Lowest level of a polyomino of 19 squares with repulsive walls

· · A B C ·
· D E F G H
I J K L M ·
N O · · P Q
R S · · · ·

In the union of these 19 unit squares, a particle has the energy ∫|∇ψ|² + ∮αψ², so that ∂ψ/∂n + αψ = 0 on the boundary. Here α = 5 on every wall. Bound the lowest eigenvalue λ, in the continuum. Also bound s = ∫ψ² over the walls with α = 5, for the normalized ground state.

Bounds are rounded outwards (lower ones down, upper ones up). Gaps and the bounds on s come from the printed numbers.

A constant ψ gives λ ≤ (5×26)/19 = 130/19. Along a straight run of squares, the energy per unit probability is at least the lowest level of an interval with the same length and end coefficients.

direction | runs | length | α at the ends | level ≥
along x | ABC | 3 | 5, 5 | 0.856
along x | DEFGH, IJKLM | 5 | 5, 5 | 0.338
along x | NO, PQ, RS | 2 | 5, 5 | 1.726
along y | AEK, BFL, INR | 3 | 5, 5 | 0.856
along y | CGMP, DJOS | 4 | 5, 5 | 0.510
along y | H, Q | 1 | 5, 5 | 5.218

No square's two runs are cheaper than D's, so slicing gives λ ≥ 0.848.

From above, try a piecewise bilinear ψ with these corner values:

 ·  ·  0  4  3  1  ·
 ·  0  6 19 17  4  0
 0  3 14 20 17  4  0
 1  6  4  4  3  1  0
 1  3  0  ·  0  0  0
 0  0  0  ·  ·  ·  ·

Summed over A to S, ∫|∇ψ|² = (1176 + 1276 + 892 + 640 + 712 + 40 + 1014 + 96 + 124 + 364 + 1104 + 1378 + 892 + 96 + 112 + 34 + 4 + 34 + 36)/6 = 5012/3 and ∫ψ² = (2460 + 4798 + 1822 + 1504 + 8176 + 12010 + 4476 + 192 + 286 + 1780 + 4512 + 5044 + 1822 + 318 + 436 + 52 + 4 + 52 + 36)/36 = 12445/9. The integral of ψ² is 346/3 where α = 5. So λ ≤ 20226/12445 ≤ 1.626.

Hersch's method gives each shared edge its own number p, and adds p∫ψ² over that edge to the energy on one side and −p∫ψ² on the other, which changes nothing in total. Each square then separates into intervals with these Robin coefficients at their ends (α at walls), and λ is at least the lowest square's level. The table gives each interval's two coefficients and its ground state, with rounded constants and coordinates measured within the square, and adds up the exact levels, each rounded down.

square | x ends: ground state | y ends: ground state | level ≥
A | (5, −0.22): sin(1.16x + 0.23) | (−0.81, 5): sin(0.241(1−y) + 0.048) | 1.335 + 0.058 = 1.393
B | (0.22, 0.46): cos(0.795x − 0.27) | (−0.51, 5): sin(0.868(1−y) + 0.17) | 0.631 + 0.752 = 1.383
C | (−0.46, 5): sin(0.927(1−x) + 0.18) | (−0.61, 5): sin(0.729(1−y) + 0.14) | 0.858 + 0.532 = 1.390
D | (5, −0.87): sinh(0.305x + 0.061) | (−0.13, 5): sin(1.22(1−y) + 0.24) | −0.093 + 1.500 = 1.407
E | (0.87, −0.15): cos(0.687x − 0.90) | (0.25, 0.81): cos(0.958y − 0.26) | 0.472 + 0.916 = 1.388
F | (0.15, 0.48): cos(0.759x − 0.20) | (0.37, 0.51): cos(0.903y − 0.39) | 0.576 + 0.815 = 1.391
G | (−0.48, 1.99): sin(0.605(1−x) + 0.30) | (0.51, 0.61): cos(1.01y − 0.47) | 0.365 + 1.021 = 1.386
H | (−1.99, 5): sinh(1.96(1−x) + 0.41) | (5, 5): sin(2.28y + 0.43) | −3.824 + 5.218 = 1.394
I | (5, −1.09): sinh(0.828x + 0.17) | (0.23, 5): sin(1.45(1−y) + 0.28) | −0.686 + 2.093 = 1.407
J | (1.09, −0.2): sin(0.717x + 0.58) | (0.97, 0.13): cos(0.939y − 0.80) | 0.514 + 0.881 = 1.395
K | (0.2, −0.07): cos(0.333x − 0.54) | (5, −0.25): sin(1.13y + 0.22) | 0.111 + 1.278 = 1.389
L | (0.07, 0.3): cos(0.589x − 0.12) | (5, −0.37): sin(1.02y + 0.20) | 0.347 + 1.044 = 1.391
M | (−0.3, 5): sin(1.09(1−x) + 0.21) | (1.66, −0.51): sin(0.467y + 0.27) | 1.182 + 0.218 = 1.400
N | (5, −0.4): sin(0.992x + 0.20) | (0.97, −0.23): sin(0.642y + 0.58) | 0.983 + 0.412 = 1.395
O | (0.4, 5): sin(1.53(1−x) + 0.30) | (0.95, −0.97): cosh(0.973y + 2.2) | 2.339 − 0.948 = 1.391
P | (5, 1.99): sin(1.98x + 0.38) | (5, −1.66): sinh(1.59y + 0.33) | 3.925 − 2.529 = 1.396
Q | (−1.99, 5): sinh(1.96(1−x) + 0.41) | (5, 5): sin(2.28y + 0.43) | −3.824 + 5.218 = 1.394
R | (5, 0.02): sin(1.33x + 0.26) | (5, −0.97): sinh(0.595y + 0.12) | 1.759 − 0.355 = 1.404
S | (−0.02, 5): sin(1.30(1−x) + 0.25) | (5, −0.95): sinh(0.549y + 0.11) | 1.692 − 0.302 = 1.390

Hence λ ≥ 1.383, set by B. Subdividing tightens this. Each row below uses the optimal p on its grid for the lower bound, and Rayleigh–Ritz with piecewise biquadratic functions for the upper one. Graded parts grow as 1:3:5:… from both ends.

parts per side | numbers p | functions | lower | upper | gap/upper | time
1 | 25 | 103 | 1.391 | 1.446 | 3.8% | 10 ms
2 equal | 126 | 357 | 1.420 | 1.440 | 1.4% | 20 ms
4 graded | 556 | 1321 | 1.4326 | 1.4384 | 0.40% | 60 ms
8 graded | 2328 | 5073 | 1.4366 | 1.4383 | 0.12% | 0.2 s
16 graded | 9520 | 19873 | 1.43781 | 1.43821 | 0.028% | 1.3 s

If α = 5 is changed to β, the old ground state shows that the new level is at most 1.43821 + (β − 5)s.

β | lower | upper | hence
2.5 | 1.1803 | 1.1808 | s ≤ 0.104
4.5 | 1.4034 | 1.4041 | s ≤ 0.0697
5.5 | 1.4667 | 1.4675 | s ≥ 0.0569
7.5 | 1.5508 | 1.5518 | s ≥ 0.0450

The best biquadratic trial state has s = 0.0630, with 30.4% along the bottom of KL, 21.2% along the top of ABC, 9.0% along the left of A, 7.7% along the top of D and 31.7% along the other 14.